Six particles with a Coulomb-plus-linear potential in two dimensions: the lowest level of each permutation symmetry

Six particles of equal mass move in the two-dimensional continuum at zero total momentum, with H = Σpᵢ²/2m + Σv(rᵢⱼ) over 15 pairs and v(r) = r − 0.5/r. Units are ħ = m = 1. Functions of their positions are sorted by Young diagrams, from the symmetric [6] to the antisymmetric [1,1,1,1,1,1]. Bound the bottom E of the spectrum for each diagram. Which orderings follow?

Bounds and ranges are rounded outwards (lower ends down, upper ends up). Gaps come from the printed numbers.

Pairs. At zero total momentum H is the sum over pairs of ap² + v with a = 2/6 (Hall–Post), so an even pair is above that operator's lowest even level, and an odd pair above its lowest odd one. These are at least −0.192 and 1.507. On average, even pairs outnumber odd ones by the diagram's content, Σ(column − row).
Stars. H is also half the sum, over each choice of a central particle, of the others moving independently around it in ap² + v with a = 1/5 (Lévy-Leblond). They must fill its levels as if each column of the diagram were one kind of fermion. Let Fₙ be the sum of the lowest n states; labels such as 1p count the levels within a partial wave. A column of length n then contributes [(6 − n)Fₙ + nFₙ₋₁]/2. The lowest states are at or above −0.884 (1s), 1.088 (1p ×2), 1.382 (2s) and 1.838 (1d ×2).
diagram | content | even, odd pairs | pairs: E ≥
[6] | 15 | 15, 0 | −2.88
[5,1] | 9 | 12, 3 | 2.21
[4,2] | 5 | 10, 5 | 5.61
[4,1,1] | 3 | 9, 6 | 7.31
[3,3] | 3 | 9, 6 | 7.31
[3,2,1] | 0 | 7.5, 7.5 | 9.86
[3,1,1,1] | −3 | 6, 9 | 12.41
[2,2,2] | −3 | 6, 9 | 12.41
[2,2,1,1] | −5 | 5, 10 | 14.11
[2,1,1,1,1] | −9 | 3, 12 | 17.50
[1,1,1,1,1,1] | −15 | 0, 15 | 22.60
Stars beat pairs for none of these; for [1,1,1,1,1,1] they give 3 F₅ ≥ 13.53.

Upper bounds come from one determinant for each column, a product that has exactly that symmetry because the columns fill nested sets of oscillator orbitals, the lowest being exp(−r²/2s), filled in the order x, y, xx, xy, …. With Q quanta, their internal kinetic energy is (Q + 5)/2s, and their potential energy is a sum of Talmi integrals Iₖ, the means of v in the densities r²ᵏ exp(−r²/2s). As v is concave in r², any tangent α + λr² lies above it, and that solvable problem bounds E from the same side (envelope theory). The gap to the best lower bound is relative to the trial state's kinetic energy.
diagram | Q | ⟨V⟩ | s | E ≤ | envelope: E ≤ | gap
[6] | 0 | 15I₀ | 0.162 | −0.35 | 9.99 | 16%
[5,1] | 1 | 12I₀ + 3I₁ | 0.216 | 5.30 | 13.87 | 22%
[4,2] | 2 | (39/4)I₀ + (9/2)I₁ + (3/4)I₂ | 0.264 | 9.81 | 17.22 | 32%
[4,1,1] | 2 | 9I₀ + 6I₁ | 0.267 | 10.22 | 17.22 | 22%
[3,3] | 3 | (33/4)I₀ + (9/2)I₁ + (9/4)I₂ | 0.306 | 13.55 | 20.22 | 48%
[3,2,1] | 3 | 7I₀ + 7I₁ + I₂ | 0.311 | 14.19 | 20.22 | 34%
[3,1,1,1] | 4 | (23/4)I₀ + (35/4)I₁ − (7/4)I₂ + (9/4)I₃ | 0.347 | 17.30 | 22.98 | 38%
[2,2,2] | 4 | 5I₀ + 8I₁ + 2I₂ | 0.35 | 17.92 | 22.98 | 43%
[2,2,1,1] | 5 | (69/16)I₀ + (153/16)I₁ − (33/16)I₂ + (51/16)I₃ | 0.38 | 20.51 | 25.55 | 49%
[2,1,1,1,1] | 6 | (21/8)I₀ + (93/8)I₁ − (33/8)I₂ + (39/8)I₃ | 0.412 | 23.64 | 27.97 | 46%
[1,1,1,1,1,1] | 8 | 15I₁ − 9I₂ + 9I₃ | 0.464 | 29.24 | 32.48 | 47%

What follows. The bounds order 39 of the 55 pairs of diagrams, through chains of these steps: [6] is below [5,1]; [5,1] is below [4,2], [4,1,1] and [3,3]; [4,2] is below [3,2,1], [3,1,1,1], [2,2,2] and [2,2,1,1]; [4,1,1] is below [3,1,1,1], [2,2,2] and [2,2,1,1]; [3,3] is below [2,2,1,1] and [2,1,1,1,1]; [3,2,1] and [3,1,1,1] are below [2,1,1,1,1] and [1,1,1,1,1,1]; and more. The step from [6] to [5,1] costs between 2.5 and 8.2.